A Landau-level droplet of 20 bosons at L = 4 with V₀, V₂ and V₄ repulsion: bounds from pair numbers

20 bosons in the plane are restricted to one Landau level, with orbitals of angular momentum 0, 1, 2, … and total angular momentum L = 4, which leaves 5 states. A pair of relative angular momentum m (even) has the energy V_m = 1 at m = 0, 0.5 at m = 2, 0.25 at m = 4 and 0 beyond. Bound the least interaction energy E.

After allowing for any numerical error, bounds are rounded outwards (lower ones down, upper ones up).

The energy is Σ V_m n_m, where n_m ≥ 0 is the mean number of pairs with that m, so conditions on the n_m bound it from below. The m of the 190 pairs sum to 20/2 times the part of L that isn't in the centre of mass, so Σ m n_m ≤ 20·4/2 = 40, a mean m ≤ 4/19. The optimum, on the convex hull of V_m, is n₀ = 170 and n₂ = 20, with V₀ = 1 and V₂ = 0.5, so E ≥ 170·1 + 20·0.5 → 180.00.

The guiding-centre structure factor at wave number √x is a mean square. Averaged over directions, that says S(x) = 10 exp(x/2) + Σ n_m L_m(x) ≥ 0, with Laguerre's L_m. That optimum satisfies this at all 19 points tried, so nothing is gained.

From above, the best single configuration, in the orbitals 0¹⁸ 2² (exponents are occupations), has n₀, n₂, n₄ ≈ 171.38, 18.25, 0.38 and, from all its unrounded n_m, E ≤ 180.60. Diagonalization gives 170.00, 20.00, 0 and E ≤ 180.01. So the pair bound is already sharp, to within 10⁻⁶ before rounding.

For L = 1 to 6, the best of these methods, rerun at each L, put E in [190.00, 190.01], [185.00, 185.01], [182.50, 182.51], [180.00, 180.01], [177.50, 177.51], [175.00, 175.01]. So it falls strictly on reaching L = 2, 3, 4, 5 and 6, where the lowest state can't be a centre-of-mass excitation.